Electrons at fillings 1/6, 2/7 and 1/2 of graphene's N = 2 Landau level, with Rytova–Keldysh screening

Spin-polarized electrons on the infinite plane are confined to graphene's N = 2 Landau level, with ν particles per flux quantum. Lengths are in magnetic lengths ℓ, and energies in e²/ℓ. The sheet is polarizable, with screening length 4. The pair potential is v(r) = ∫₀^∞ exp(−z) dz/√(r² + 16z²), with transform v̂(k) = 2π/(k(1 + 4k)). The level's form factor is F = 1 − (3/4)x + (1/16)x², with x = k². We bound ε, the least interaction energy per particle less the uniform mean field, in this projected model.

Bounds are rounded outwards: lower ones and their terms down, and upper ones (the trial states' energies) up. Gaps and percentages come from the printed numbers.

The guiding centres Rⱼ have a structure factor s = ⟨|Σⱼ exp(ik·Rⱼ)|²⟩/N ≥ 0, averaged over angles and without the mean density's peak. Write x = k² and [f] = ∫s f exp(−x/2) dx. A particle has on average aₘ = 2ν − 2(−1)ᵐ + [Lₘ] ≥ 0 partners of relative angular momentum m, with Laguerre's Lₘ(x). The statistics make aₘ = 0 for even m. With U = (1 − (3/4)x + (1/16)x²)² v̂/(4π), ε = ε₀ + [U]/2, where ε₀ = −½∫U exp(−x/2) dx = −0.14942, rounded down. Since s ≥ 0, any W ≤ U has [W] ≤ [U]. A certificate is a W whose moment the constraints bound from below. Interval arithmetic proves each inequality for all x > 0.

Those are the pair constraints. For three-fermion operators O, ⟨O†O + OO†⟩ ≥ 0 gives matrix conditions on the same unknowns. T2 is for a pair with odd m and a hole with angular momentum j about it, up to some m + j. Its diagonal is aₘ/4 + [ψ] ≥ 1, where ψ = 2(i!/(i + l)!) xˡ Lᵢ⁽ˡ⁾(x)² exp(−x/2), i = min(m, j) and l = |m − j|. T1 is for three particles, up to some total angular momentum, and starts with 3a₁ + a₃ ≥ 16 − 16/(3ν).

ν = 1/6. Use T2 for m = 3 and j = 5, with ψ = (1/10)x²(10 − 10x + (5/2)x² − (1/6)x³)² exp(−x/2).
W = 0.03093L₀ + 0.01637L₁ + 0.01604L₂ + 0.0124225L₃ + 0.00727L₄ + 0.00358L₅ + 0.00147L₆ + 0.00043L₇ + 0.00073ψ = 0.0885125 − 0.1445275x + 0.1638075x²/2 − 0.1217525x³/6 + 0.06227x⁴/24 − 0.02143x⁵/120 + 0.00448x⁶/720 − 0.00043x⁷/5040 + 0.00073ψ ≤ U

x | 0.5 | 1.2 | 2 | 4.3 | 7.4 | 10 | 15
U | 0.07580 | 0.00306 | 0.00332 | 0.02967 | 0.01967 | 0.00072 | 0.1138
W | 0.03479 | 0.00301 | 0.00111 | 0.02960 | 0.01961 | 0.00026 | 0.07799

So [W] = 0.046545 − 0.177025ν + 0.01637a₁ + 0.01224a₃ + 0.00358a₅ + 0.00043a₇ + 0.00073(a₃/4 + [ψ] − 1), and ε ≥ −0.14942 + 0.00852 = −0.14090.

ν = 2/7.
W = 0.0073L₀ + 0.00449L₂ + 0.00439L₃ + 0.00233L₄ + 0.00055L₅ = 0.01906 − 0.03422x + 0.03714x²/2 − 0.01921x³/6 + 0.00508x⁴/24 − 0.00055x⁵/120 ≤ U

x | 0.5 | 1 | 1.7 | 4 | 6.4 | 10 | 14.9
U | 0.07580 | 0.00977 | 0.00055 | 0.02778 | 0.02733 | 0.00072 | 0.1079
W | 0.00621 | 0.00042 | 0.00053 | 0.02389 | 0.02729 | −0.00947 | 0.1077

So [W] = 0.01836 − 0.03812ν + 0.00439a₃ + 0.00055a₅, and ε ≥ −0.14942 + 0.00373 = −0.14569.

ν = 1/2. Use T2 for m = 1 and j = 1, with ψ = 2(1 − x)² exp(−x/2). The optimum with pair constraints alone violates it, with a₁/4 + [ψ] = 0.849.
W = 0.00759L₀ + 0.0106875L₁ + 0.00521L₂ + 0.00221L₃ + 0.00083L₄ − 0.00008L₆ + 0.01623ψ = 0.0264475 − 0.0305775x + 0.01562x²/2 − 0.00393x³/6 − 0.00037x⁴/24 + 0.00048x⁵/120 − 0.00008x⁶/720 + 0.01623ψ ≤ U

x | 0.5 | 1 | 1.7 | 4 | 7.6 | 10 | 15
U | 0.07580 | 0.00977 | 0.00055 | 0.02778 | 0.01792 | 0.00072 | 0.1138
W | 0.01935 | 0.00301 | 0.00054 | 0.02641 | 0.01784 | −0.00089 | 0.1093

So [W] ≥ 0.00287 + 0.01623(a₁/4 + [ψ] − 1) + 0.00221(3a₁ + a₃ − 16/3), and ε ≥ −0.14942 + 0.00143 = −0.14799.

Upper bounds come from Hartree–Fock states. Uniform occupation gives νε₀, and each density wave adds its direct energy less its exchange.

State | ν = 1/6 | ν = 2/7 | ν = 1/2
uniform occupation | −0.0249 | −0.0426 | −0.0747
stripes | −0.1186 (period 6.4) | −0.1289 (period 5.8) | −0.1373 (period 5.7)
triangular Wigner crystal | −0.1342 | −0.1351 | −0.1357
triangular crystal of 2-particle bubbles | −0.1180 | −0.1354 | −0.1385
triangular crystal of 3-particle bubbles | −0.0907 | −0.1250 | −0.1388
triangular crystal of 4-particle bubbles | – | −0.1100 | −0.1368

Optimized lower bounds follow, first from the pair constraints up to a given m, and last with one group of them left out.

Constraints | ν = 1/6 | ν = 2/7 | ν = 1/2 | Time
s ≥ 0 alone | −0.1495 | −0.1495 | −0.1495 | –
m ≤ 1 | −0.1495 | −0.1495 | −0.1495 | 0.04 s
m ≤ 3 | −0.1472 | −0.1482 | −0.1494 | 0.07 s
m ≤ 5 | −0.1425 | −0.1457 | −0.1491 | 0.1 s
m ≤ 7 | −0.1410 | −0.1457 | −0.1488 | 0.1 s
m ≤ 11 | −0.1407 | −0.1456 | −0.1488 | 0.08 s
m ≤ 15 | −0.1407 | −0.1456 | −0.1488 | 0.2 s
m ≤ 19 | −0.1407 | −0.1456 | −0.1488 | 0.2 s
pairs and T1 to 15 | −0.1407 | −0.1456 | −0.1470 | 0.2 s
pairs and T2 to 4 | −0.1407 | −0.1456 | −0.1480 | 0.2 s
pairs and T2 to 10 | −0.1406 | −0.1450 | −0.1467 | 0.4 s
pairs and T1 to 15 and T2 to 16 | −0.1405 | −0.1440 | −0.1461 | 1.3 s
m ≤ 19 without the statistics' zeros | −0.1407 | −0.1456 | −0.1490 | –
m ≤ 19 without aₘ ≥ 0 | −0.1493 | −0.1493 | −0.1494 | –

With gaps relative to the best trial state's gain over uniform occupation:
At ν = 1/6, −0.1405 ≤ ε ≤ −0.1342 (5.8%); T1 and T2 close 3.1% of the gap that pairs leave.
At ν = 2/7, −0.1440 ≤ ε ≤ −0.1354 (9.3%); T1 and T2 close 16% of the gap that pairs leave.
At ν = 1/2, −0.1461 ≤ ε ≤ −0.1388 (11%); T1 and T2 close 27% of the gap that pairs leave.

The first amplitudes at the relaxations' optima are uncertified, and 0 means under 0.0005.

m | 1 | 3 | 5 | 7
pseudopotential Vₘ | 0.238 | 0.205 | 0.174 | 0.154
ν = 1/6: aₘ with pair constraints | 0 | 0 | 0 | 0
with T1 and T2 | 0 | 0 | 0 | 0
in the best trial state | 0.002 | 0.05 | 0.29 | 0.81
ν = 2/7: aₘ with pair constraints | 0.42 | 0 | 0 | 5.50
with T1 and T2 | 0.57 | 0 | 1.10 | 1.32
in the best trial state | 1.01 | 0.14 | 0.59 | 1.18
ν = 1/2: aₘ with pair constraints | 1.88 | 0 | 2.76 | 3.90
with T1 and T2 | 1.67 | 0.89 | 2.48 | 1.76
in the best trial state | 1.71 | 1.52 | 1.71 | 2.18